How much frustration a ferromagnet on a modulated diamond lattice survives, J = (−0.5, J₂, −1, −1)

Spins 1/2 sit on an infinite diamond lattice with a periodic pattern of couplings. Its 3D cell has four sites (A, B1, B2, C), and C(0,0,−1) is C shifted by (0,0,−1) cells. Each cell's eight bonds form four symmetry classes:
class 1, J₁ = −0.5: A–B1, A–B2 (making three-site paths)
class 2, J₂ > 0: B1–C, B2–C(0,0,−1) (making three-site paths)
class 3, J₃ = −1: A–B1(−1,0,0), A–B2(0,−1,0) (making three-site paths)
class 4, J₄ = −1: B1–C(0,−1,0), B2–C(−1,0,−1) (making three-site paths)
H = Σ J Sᵢ·Sⱼ counts each bond once, with ħ = 1. Bound J₂*, the largest J₂ at which the fully polarized state is a ground state.

Bounds are rounded outwards (lower ones down, upper ones up), and a tiny safety margin can shift even round values. Gaps and percentages come from the printed bounds.

Let p₁, p₂, p₃, p₄ average the singlet projector Π = 1/4 − S·S by class. A cell's energy exceeds the polarized state's by p₁ − 2J₂p₂ + 2p₃ + 2p₄. Three spins obey aΠ₁₂ + bΠ₂₃ ≥ Π₁₃/(1/a + 1/b) for a, b > 0, like conductances in series. The path B1–C(0,−1,0)–B2(1,−1,1)–A(1,0,1)–B2(1,0,1)–C spans a class-2 bond. Sharing each ferromagnetic coupling among that path's symmetry copies gives 1/2 to its one class-1 bond, 1 to its one class-3 bond and 1/3 to each of its three class-4 bonds. So J₂* ≥ 1/(2 + 1 + 3 × 3) = 1/12.

To test magnons of long wavelength, tilt the spins by small angles proportional to u = 0, 0, 2, 4 on A, B1, B2, C, growing by 0, 3 and 2 per cell along the axes. A bond's Π is then proportional to (Δu)², and by class Σ(Δu)² is 4, 16, 1 and 1. So J₂* ≤ (0.5 × 4 + 1 + 1)/16 = 1/4 = 0.25.

Each of these optimized states lies below the polarized one for J₂ over its entry, by interval arithmetic.
state | J₂* ≤
eight unentangled spins, repeated by (1,1,0) (1,−1,0) (0,0,1), with p₂ = 0.11 | 0.269
one 16-site cluster, repeated by (1,1,1) (1,1,−1) (1,−1,0), with p₂ = 0.13 | 0.268
one 16-site cluster joined by two 4-site, two 3-site and one 2-site gate, repeated by (1,1,1) (1,1,−1) (1,−1,0), with p₂ = 0.17 | 0.268
A search for compact bound states of two, three or four magnons found none that beats one magnon.

Spread the coefficients of p₁ − 2J₂p₂ + 2p₃ + 2p₄ over a cluster to make an operator W, perhaps with added terms whose weights cancel over equivalent places. If W ≥ 0, then summing its symmetry copies shows that no state lies below the polarized one, so J₂* ≥ J₂. Here are five of 38 clusters tried with tuned weights, each the best trade-off of bound and simplicity in its size range, except IV, picked as a weaker contrast:
I, a hexagon with one of its twelve neighbours: A, B1, C(0,−1,0), B2(0,−1,1), C(−1,−1,0), B1(−1,0,0), A(0,0,1)
II, a class-3 bond with its six neighbours and two further sites: A, B1(−1,0,0), A(−1,0,0), B1, B2(0,−1,0), B2, C(−1,−1,0), C(−1,0,0), A(0,1,0), B1(−1,1,0)
III, a hexagon with six of its twelve neighbours and one further site: A, B2, A(0,1,0), B1(−1,1,0), C(−1,0,0), B1(−1,0,0), A(−1,0,0), A(−1,1,0), B1, B1(0,1,0), B2(0,0,1), C(−1,0,−1), B2(−1,0,0)
IV, a class-3 bond with its six neighbours and five further sites: A, B1(−1,0,0), A(−1,0,0), B1, B2(0,−1,0), B2, C(−1,−1,0), C(−1,0,0), A(0,−1,0), B1(−1,−1,0), A(0,1,0), B1(−1,1,0), B2(−1,−1,0)
V, a hexagon with six of its twelve neighbours and two further sites: A, B2, A(0,1,0), B1(−1,1,0), C(−1,0,0), B1(−1,0,0), A(−1,0,0), A(−1,1,0), B1, B1(0,1,0), B2(0,0,1), C(−1,0,−1), B2(−1,0,0), C
The table has the best J₂ at which a search by Newton's method certified each, to 0.001, with the number of free weights in brackets.
cluster | sites | equal weights | tuned weights | added pair terms | added four-site terms | gap relative to 0.250 | seconds
I | 7 | 0.076 | 0.083 (3) | 0.083 (5) | 0.083 (11) | 67% | 0.2
II | 10 | 0.049 | 0.083 (6) | 0.125 (14) | 0.126 (27) | 50% | 4
III | 13 | 0.099 | 0.130 (11) | 0.174 (34) | not run | 30% | 25
IV | 13 | 0.058 | 0.083 (10) | 0.135 (34) | not run | 46% | 27
V | 14 | 0.075 | 0.140 (14) | 0.179 (40) | not run | 28% | 17

At J₂ = 0.13, number the sites of III from 1 to 13 and share out these weights evenly:
Π, class 1, total 1: 0.287 over 1–2; 0.003 over 1–9; 0.002 over 3–10; 0.285 over 4–8; 0.222 over 6–7; 0.201 over 7–13
Π, class 2, total −0.26: −0.145 over 5–6; −0.115 over 12–13
Π, class 3, total 2: 0.483 over 1–6; 0.539 over 2–3; 0.551 over 3–4; 0.427 over 8–13
Π, class 4, total 2: 0.922 over 2–12; 1 over 4–5; 0.078 over 5–11
Interval Cholesky factorization proves W ≥ 0.00086 outside the polarized multiplet, where it vanishes, so J₂* ≥ 0.13.

The best lower bound is the table's entry for V with added pair terms, whose certificate isn't printed. So 0.179 ≤ J₂* ≤ 0.250. Cluster V closes 57% of the distance from 1/12 to 0.250. No state tried beats the single magnon's 0.250, but the bounds leave room for one.